A moment bootstrap for the extended Hubbard model on the kagome lattice at n = 11/9

Spin-½ electrons move on an infinite two-dimensional lattice with sites A, B and C in each cell. Each cell's bonds, with the far end's cell offset in brackets, are A–B, A–C, B–C, B–A(1,0), C–A(0,1), B–C(1,−1). Each site has four bonds.

  H = Σ_bonds [−t T_ij + V n_i n_j] + Σ_sites U d_i,

with T_ij = Σ_σ (c†_iσ c_jσ + h.c.), n_i = n_i↑ + n_i↓ and d_i = n_i↑ n_i↓. Here t = 1, V = −0.5 and U = 10. There are n = 11/9 electrons per site, or 11/3 per cell, and e is the ground-state energy per site. Which families of operators raise the lower bound on e most?

Bounds on e are rounded outwards (lower ones down, upper ones up). Gaps and percentages come from the rounded bounds.

For any operators O_a, the matrix ⟨O_a† O_b⟩ is positive semidefinite. The expectation values (moments) of a ground state averaged over the symmetries of H obey this. So the least energy of all symmetric moments that do, and that have the given density, is a lower bound, which a sum of squares certifies. Sites are named by position, so B10 is site B of cell (1,0). The equation of motion
  [c↑(A11), H] = −[c↑(B01) + c↑(C10) + c↑(B11) + c↑(C11)] + 10 n↓(A11) c↑(A11) − 0.5 [n(B01) + n(C10) + n(B11) + n(C11)] c↑(A11)
suggests which O to try.

Positive density matrices on single bonds, kept throughout, give e ≥ −1.2223. At that optimum the amplitudes g = ⟨c†_i↑ c_j↑⟩ around a site have Σg² = 4 × 0.333² ≈ 0.444, above Pauli's limit ⟨n↑⟩(1 − ⟨n↑⟩) = 0.611 × 0.389 ≈ 0.238. Operators are taken from windows: those of radius 0 to 2, counted in bonds, around the sites A00 B00 C00 hold 3, 9 and 21 sites. Taking as O every c_i and c†_i in the largest window gives −0.7023. That optimum has Σg² = 4 × 0.19335² ≈ 0.150. The site is empty, spin up, spin down or doubly occupied with probabilities 0.012, 0.377, 0.377 and 0.234, for which Cauchy–Schwarz allows 0.377(√0.012 + √0.234)² ≈ 0.133, so no state has these moments. Adding b_iσ = (2n_i,−σ − 1)c_iσ gives −0.3551. With windows of radius 0, 1 and 2 this bound is −0.4461, −0.3787 and −0.3551.

Upper bounds come from trial states. Uncorrelated sites, filled at random so as to minimize just the on-site terms, have energy 59/81. A Hartree–Fock state in a tripled cell (local spins up to 0.46, a net spin of 0.27 per site, densities that differ by up to 0.30 on equivalent sites) gives e ≤ 0.0740. Separate strips holding 8/9 of the bonds, in matrix-product states of bond dimension 120, give e ≤ −0.0095. A gap is the distance from a lower bound to −0.0095, relative to the energy 59/81 + 0.0095 ≈ 0.7379 gained over the uncorrelated sites.

Each round now tries every remaining family and keeps the best. One-site operators fill the window of radius 2, and the others that of radius 1, which has 12 bonds. Here a pair i, j is a bond; a triple i, j, k is any three connected sites; l is two bonds from i; ñ_i = n_i − 1; S is the spin. Adjoints and all spin components are included. The 3-site ρ is the density matrix of the sites A00 B00 C00, A01 B01 C10 and A00 B00 A10. A ground state also has ⟨[H, O]⟩ = 0, which is tried for number-conserving O of low degree whose equation needs no new moments. Trials above a size limit were skipped. Each entry is the rise of the rounded lower bound, in percent of the distance 0.3456 from −0.3551 to the upper bound, and 0 stands for anything under 0.05.
family | new moments at first | round 1 | round 2 | round 3 | round 4 | round 5
{n_i, n_i², S_i, c†_i c_j} | 149 | 5.1 | 0.3 | 0.1 | 0 | 0.1
{c_i c_i, c_i c_j} | 53 | 0.3 | 0 | 0 | 0 | 0
ñ_i c_j | 105 | 10.9 | 12.5 | kept | kept | kept
S_i c_j | 132 | 27.6 | kept | kept | kept | kept
c†_i c_j c_j | 106 | 1.2 | 3.7 | 2.1 | 1.0 | 1.5
ñ_i ñ_j | 13 | 0 | 0 | 0 | 0 | 0
S_i b_j | 132 | 10.1 | 9.6 | 8.0 | kept | kept
c†_i c_j c_k | 793 | 2.9 | 3.2 | 4.8 | not tried | not tried
c_i c_j c_k | 150 | 0.8 | 0 | 0.8 | 0.3 | 0
c†_i c_l | 52 | 0 | 0 | 0 | 0 | 0
3-site ρ | 114 | 11.7 | 12.2 | 3.0 | 2.2 | kept
⟨[H, O]⟩ = 0 | 0 | no equations | no equations | 0 | 0 | 0
Once S_i c_j is in, the gain from c†_i c_j c_j grows from 1.2% to 3.7%. Most of what 3-site ρ offered in round 2 is also supplied by ñ_i c_j. Most of what {n_i, n_i², S_i, c†_i c_j} offered in round 1 is also supplied by S_i c_j.

In the ladder each row adds to those above it. The last columns are some uncertified means at one optimum. Sums and limits use their unrounded values.
added | moments | largest matrix | seconds for this solve alone | lower bound | gap | d_i | T_ij | n_i n_j | S_i·S_j | Σg² | its Cauchy–Schwarz limit
bonds only | 10 | 4 | <0.1 | −1.2223 | 164% | 0.278 | 1.333 | 1.333 | −0.333 | 0.444 | 0.194
c_i | 23 | 21 | <0.1 | −0.7023 | 94% | 0.234 | 0.773 | 1.500 | −0.458 | 0.150 | 0.133
b_i | 53 | 42 | <0.1 | −0.3551 | 47% | 0.239 | 0.646 | 1.455 | −0.379 | 0.104 | 0.143
S_i c_j | 185 | 66 | 0.2 | −0.2596 | 34% | 0.242 | 0.590 | 1.505 | −0.124 | 0.087 | 0.149
ñ_i c_j | 335 | 90 | 0.3 | −0.2163 | 28% | 0.237 | 0.559 | 1.472 | −0.099 | 0.078 | 0.139
S_i b_j | 602 | 114 | 1 | −0.1885 | 24% | 0.242 | 0.567 | 1.472 | −0.096 | 0.080 | 0.147
3-site ρ | 660 | 114 | 1 | −0.1809 | 23% | 0.241 | 0.560 | 1.469 | −0.068 | 0.078 | 0.146
c†_i c_j c_j | 883 | 138 | 3 | −0.1757 | 23% | 0.240 | 0.558 | 1.464 | −0.070 | 0.078 | 0.145
A spin with four neighbours has Σ_j S_i·S_j ≥ −1.5. In the row 'b_i', a site holds a spin with probability 0.744, which allows −1.116, yet the sum is −1.515. The later rows respect this to 0.01.

From the bound −0.1757 after round 5, leaving out S_i c_j costs 0.0667; b_i costs 0.0629; c_i costs 0.0528; ñ_i c_j costs 0.0203; S_i b_j costs 0.0198; 3-site ρ costs 0.0094; c†_i c_j c_j costs 0.0052.

The gap 0.1662 of the best bound splits among the terms of H by the difference of their uncertified means:
term | coefficient per site | mean in the bound | in the best trial state | part of the gap
d_i | 10 | 0.2405 | 0.2371 | −0.034
T_ij | −2 | 0.5580 | 0.4584 | 0.199
n_i n_j | −1 | 1.4644 | 1.4637 | 0.001

Result: −0.1757 ≤ e ≤ −0.0095, a gap of 23%. The best mean-field energy found, 0.0740, is too high by 0.0835 to 0.2497.